Moments of a positive wave function for a linear rotor in an axial field

(a) A linear rotor has H = L² + V with V = −10 cos θ, in units of its rotational constant. E₀ is its lowest energy with L_z = 1. Enclose E₀ by the method of Handy and Bessis, with no trial state.
(b) As in (a), with V = −10 cos θ − 4 cos²θ.

Bounds are rounded outwards (lower ones down, upper ones up). Gaps and percentages come from the rounded numbers as printed.

(a) Writing ψ = f(θ) sin θ e^(iϕ) turns H into −∇² + V on f, where ∇²f = f″ + 3f′ cot θ, with weight sin³θ, and V gains the constant 2. With c = cos θ ∈ [−1, 1] and the constant 2 included, V = 2 − 10c.

The lowest eigenfunction f is positive, so μₙ = (cⁿ, f) are moments of a positive measure; set μ₀ = 1. Moving H onto the test function gives Eμₙ = (Hcⁿ, f), which fixes each next moment.

Eμ₀ = 2μ₀ − 10μ₁ gives μ₁ = (2 − E)/10. As 1 − c ≥ 0, μ₀ − μ₁ ≥ 0, that is E ≥ −8. As c + 1 ≥ 0, μ₀ + μ₁ ≥ 0, that is E ≤ 12.

Eμ₁ = 6μ₁ − 10μ₂ gives μ₂ = (E² − 8E + 12)/100. As (c + 1)(1 − c) ≥ 0, μ₀ − μ₂ ≥ 0, that is −E² + 8E + 88 ≥ 0. Its real zeros are near −6.198 and 14.2. It is negative on [−8, −6.2], so E₀ > −6.2. By Cauchy–Schwarz, μ₀μ₂ − μ₁² ≥ 0, that is E ≤ 2.

Eμ₂ = −2μ₀ + 12μ₂ − 10μ₃ gives μ₃ = (−E³ + 20E² − 108E − 56)/1000. By Cauchy–Schwarz with weight 1 − c, (μ₀ − μ₁)(μ₂ − μ₃) − (μ₁ − μ₂)² ≥ 0, that is −3E³ − 20E² + 216E + 672 ≥ 0. Its real zeros are near −11.3, −2.708 and 7.33. It is negative on [−6.2, −2.8], so E₀ > −2.8. By Cauchy–Schwarz with weight 1 + c, (μ₀ + μ₁)(μ₂ + μ₃) − (μ₁ + μ₂)² ≥ 0, that is −3E³ + 80E² − 584E − 128 ≥ 0. Its real zero is near −0.213. It is negative on [−0.2, 2], so E₀ < −0.2.

Eμ₃ = −6μ₁ + 20μ₃ − 10μ₄ gives μ₄ = (E⁴ − 40E³ + 508E² − 1504E − 2320)/10000. By Cauchy–Schwarz with weight 1 − c², (μ₀ − μ₂)(μ₂ − μ₄) − (μ₁ − μ₃)² ≥ 0, that is −E⁵ + 28E⁴ − 80E³ − 2952E² + 10752E + 30528 ≥ 0. Its real zeros are near −9.06, −1.9188 and 6.00. It is negative on [−2.8, −1.92], so E₀ > −1.92. By Cauchy–Schwarz with weight c², μ₂μ₄ − μ₃² ≥ 0, that is −E⁵ + 28E⁴ − 230E³ + 798E² − 1448E − 3872 ≥ 0. Its real zeros are near −1.3105, 8.05 and 16.8. It is negative on [−1.31, −0.2], so E₀ < −1.31.

Eμ₄ = −12μ₂ + 30μ₄ − 10μ₅ gives μ₅ = (−E⁵ + 70E⁴ − 1708E³ + 15544E² − 33200E − 84000)/100000.

Eμ₅ = −20μ₃ + 42μ₅ − 10μ₆ gives μ₆ = (E⁶ − 112E⁵ + 4648E⁴ − 85280E³ + 646048E² − 1094400E − 3416000)/1000000. As (c + 1)³(1 − c)³ ≥ 0, μ₀ − 3μ₂ + 3μ₄ − μ₆ ≥ 0, that is −E⁶ + 112E⁵ − 4348E⁴ + 73280E³ − 523648E² + 883200E + 3360000 ≥ 0. Its real zeros are near −1.6844, 8.13, 28.2 and 51.5. It is negative on [−1.92, −1.69], so E₀ > −1.69.

So −1.69 ≤ E₀ ≤ −1.31, a gap of 4.5% of the height above the bottom of the well (8.48). Numerically (uncertified) E₀ ≈ −1.523. On the same scale the lower bounds −8.00, −6.20, −2.80, −1.92 and −1.69 miss it by 76%, 55%, 15%, 4.7% and 2.0%, and the upper bounds 12.00, 2.00, −0.20 and −1.31 by 159%, 42%, 16% and 2.5%.

(b) With c = cos θ ∈ [−1, 1] and the constant 2 included, V = −4c² − 10c + 2.

The lowest eigenfunction f is positive, so μₙ = (cⁿ e^(2c), f) are moments of a positive measure; set μ₀ = 1. Moving H onto the test function gives Eμₙ = (H(cⁿ e^(2c)), f), which fixes each next moment.

Eμ₀ = −2μ₀ − 2μ₁ gives μ₁ = (−E − 2)/2. As 1 − c ≥ 0, μ₀ − μ₁ ≥ 0, that is E ≥ −4. As c + 1 ≥ 0, μ₀ + μ₁ ≥ 0, that is E ≤ 0.

Eμ₁ = −4μ₀ + 2μ₁ + 2μ₂ gives μ₂ = (12 − E²)/4. By Cauchy–Schwarz, μ₀μ₂ − μ₁² ≥ 0, that is −E² − 2E + 4 ≥ 0. Its real zeros are near −3.23607 and 1.24. It is negative on [−4, −3.237], so E₀ > −3.237. As (c + 1)(1 − c) ≥ 0, μ₀ − μ₂ ≥ 0, that is E² − 8 ≥ 0. Its real zeros are near −2.8284 and 2.83. It is negative on [−2.82, 0], so E₀ < −2.82.

Eμ₂ = −2μ₀ − 8μ₁ + 8μ₂ + 6μ₃ gives μ₃ = (−E³ + 8E² − 4E − 120)/24. By Cauchy–Schwarz with weight 1 − c, (μ₀ − μ₁)(μ₂ − μ₃) − (μ₁ − μ₂)² ≥ 0, that is −E⁴ + E³ + 16E² + 8E ≥ 0. Its real zeros are near −3.209050, −0.526, 0 and 4.74. It is negative on [−3.237, −3.2091], so E₀ > −3.2091. By Cauchy–Schwarz with weight 1 + c, (μ₀ + μ₁)(μ₂ + μ₃) − (μ₁ + μ₂)² ≥ 0, that is −E⁴ − 7E³ + 20E² + 72E − 96 ≥ 0. Its real zeros are near −8.19, −3.17907, 1.14 and 3.23. It is negative on [−3.179, −2.82], so E₀ < −3.179.

Eμ₃ = −6μ₁ − 12μ₂ + 16μ₃ + 10μ₄ gives μ₄ = (−E⁴ + 24E³ − 204E² − 128E + 2640)/240. By Cauchy–Schwarz with weight c², μ₂μ₄ − μ₃² ≥ 0, that is −E⁶ + 4E⁵ + 108E⁴ + 184E³ − 2872E² − 4704E + 11520 ≥ 0. Its real zeros are near −3.204620, 1.42, 4.87 and 12.3. It is negative on [−3.2091, −3.2047], so E₀ > −3.2047. By Cauchy–Schwarz with weight 1 − c², (μ₀ − μ₂)(μ₂ − μ₄) − (μ₁ − μ₃)² ≥ 0, that is −E⁶ + 4E⁵ + 84E⁴ − 320E³ − 928E² + 2304E ≥ 0. Its real zeros are near −8.44, −3.199722, 0, 1.89, 5.40 and 8.35. It is negative on [−3.1997, −3.179], so E₀ < −3.1997.

So −3.2047 ≤ E₀ ≤ −3.1997, a gap of 0.046% of the height above the bottom of the well (10.8). Numerically (uncertified) E₀ ≈ −3.20373. On the same scale the lower bounds −4.0000, −3.2370, −3.2091 and −3.2047 miss it by 7.4%, 0.31%, 0.050% and 0.0090%, and the upper bounds 0.0000, −2.8200, −3.1790 and −3.1997 by 30%, 3.6%, 0.23% and 0.037%.